22 free fermions in a heptomino

A · B
C D E
F G ·

A to G are unit squares. Spinless fermions fill the lowest 22 levels λₙ of the continuum −∇² in their union, which has hard walls. Bound each level and the total energy. Which level is sin πx sin πy?

Bounds are rounded outwards (lower ones down, upper ones up). Gaps and percentages come from the printed bounds.

With area 7, the Li–Yau bound on the sum is 2π×22²/7 ≥ 434.4. Cutting the region into rectangles, and freeing each side that isn't entirely wall, lowers every level. A rectangle's levels are π² times the sum of (half-waves/length)² along x and y:

piece | size | hard on | levels/π²
A | 1×1 | left, right, top | 1 + (1/2)² = 5/4; 1 + (3/2)² = 13/4; 2² + (1/2)² = 17/4; too high: 2² + (3/2)² = 25/4
BE | 1×2 | right, bottom, top | (1/2)² + (1/2)² = 1/2; (1/2)² + 1 = 5/4; (1/2)² + (3/2)² = 5/2; (3/2)² + (1/2)² = 5/2; (3/2)² + 1 = 13/4; (1/2)² + 2² = 17/4; too high: (3/2)² + (3/2)² = 9/2
CDFG | 2×2 | left, bottom | (1/4)² + (1/4)² = 1/8; (1/4)² + (3/4)² = 5/8; (3/4)² + (1/4)² = 5/8; (3/4)² + (3/4)² = 9/8; (1/4)² + (5/4)² = 13/8; (5/4)² + (1/4)² = 13/8; (3/4)² + (5/4)² = 17/8; (5/4)² + (3/4)² = 17/8; (1/4)² + (7/4)² = 25/8; (5/4)² + (5/4)² = 25/8; (7/4)² + (1/4)² = 25/8; (3/4)² + (7/4)² = 29/8; (7/4)² + (3/4)² = 29/8; too high: (5/4)² + (7/4)² = 37/8

Hard partitions raise every level:

piece | size | levels/π²
A | 1×1 | 1 + 1 = 2; 1 + 2² = 5; 2² + 1 = 5; too high: 2² + 2² = 8
BE | 1×2 | 1 + (1/2)² = 5/4; 1 + 1 = 2; 1 + (3/2)² = 13/4; 2² + (1/2)² = 17/4; 1 + 2² = 5; 2² + 1 = 5; too high: 2² + (3/2)² = 25/4
CDFG | 2×2 | (1/2)² + (1/2)² = 1/2; (1/2)² + 1 = 5/4; 1 + (1/2)² = 5/4; 1 + 1 = 2; (1/2)² + (3/2)² = 5/2; (3/2)² + (1/2)² = 5/2; 1 + (3/2)² = 13/4; (3/2)² + 1 = 13/4; (1/2)² + 2² = 17/4; 2² + (1/2)² = 17/4; (3/2)² + (3/2)² = 9/2; 1 + 2² = 5; 2² + 1 = 5; too high: (3/2)² + 2² = 25/4

Crouzeix–Raviart levels μₙ on triangles of diameter at most h give 1/λₙ ≤ 1/μₙ + (0.1893h)² (Liu). This proves λ₂₄ ≥ 55.9, which lets the Lehmann–Goerisch method turn 23 piecewise polynomial Ritz functions into lower bounds. Level by level, there are four lower bounds and two upper ones:

n | ≥ cut | ≥ enclosing 3×3 box | ≥ Liu | ≥ Lehmann | ≤ Ritz | ≤ partitioned
1 | 1.23 | 2.19 | 4.45 | 4.47291 | 4.47292 | 4.94
2 | 4.93 | 5.48 | 9.07 | 9.13283 | 9.13286 | 12.34
3 | 6.16 | 5.48 | 10.31 | 10.36418 | 10.36420 | 12.34
4 | 6.16 | 8.77 | 12.10 | 12.14910 | 12.14912 | 12.34
5 | 11.10 | 10.96 | 14.88 | 14.93953 | 14.93954 | 19.74
6 | 12.33 | 10.96 | 16.75 | 16.82671 | 16.82673 | 19.74
7 | 12.33 | 14.25 | 19.64 | 19.73920 | 19.73921 | 19.74
8 | 16.03 | 14.25 | 22.55 | 22.68372 | 22.68374 | 24.68
9 | 16.03 | 18.64 | 23.27 | 23.42224 | 23.42228 | 24.68
10 | 20.97 | 18.64 | 27.98 | 28.17033 | 28.17036 | 32.08
11 | 20.97 | 19.73 | 28.54 | 28.74439 | 28.74441 | 32.08
12 | 24.67 | 21.93 | 30.66 | 30.92703 | 30.92709 | 32.08
13 | 24.67 | 21.93 | 33.94 | 34.25378 | 34.25388 | 41.95
14 | 30.84 | 27.41 | 35.11 | 35.41813 | 35.41820 | 41.95
15 | 30.84 | 27.41 | 38.56 | 38.99225 | 38.99253 | 41.95
16 | 30.84 | 28.51 | 40.79 | 41.19458 | 41.19486 | 44.42
17 | 32.07 | 28.51 | 42.88 | 43.27039 | 43.27067 | 49.35
18 | 32.07 | 31.80 | 44.42 | 44.84074 | 44.84115 | 49.35
19 | 35.77 | 31.80 | 45.13 | 45.57442 | 45.57489 | 49.35
20 | 35.77 | 35.09 | 47.04 | 47.53804 | 47.53852 | 49.35
21 | 41.94 | 37.28 | 48.81 | 49.34734 | 49.34812 | 49.35
22 | 41.94 | 37.28 | 48.81 | 49.34734 | 49.34812 | 49.35

Below, bracketing sums the cut and partitioned columns, and the finer Liu row and the last row sum theirs. The other rows are separate runs. Rows with a polynomial degree use Lehmann–Goerisch and Ritz, on meshes that are plain or graded towards the re-entrant corners. Liu's totals are compared with the last upper bound.

method | size | total ≥ | total ≤ | gap/upper | time
bracketing | 3 and 3 pieces | 489 | 714 | 32% | –
Liu, h = 0.25 | 644 edges | 576.2 | – | 12% | 0.1 s
Liu, h = 0.063 | 10640 edges | 645.6 | – | 0.88% | 2.7 s
degree 2 | 197 functions | no bound, as Ritz value 23 is 56.83 | 665.3 | – | 20 ms
degree 3 | 463 functions | 643.2 | 653.0 | 1.5% | 60 ms
degree 3, graded | 769 functions | 646.9 | 652.4 | 0.84% | 80 ms
degree 5, graded | 3071 functions | 651.3491 | 651.3534 | 0.00066% | 0.3 s

The function sin πx sin πy vanishes on every grid line, so 2π² = 19.739… is an exact level. Only the enclosure of λ₇ contains it, so it is that level, and simple. It has 7 nodal domains, which is all that Courant's theorem allows.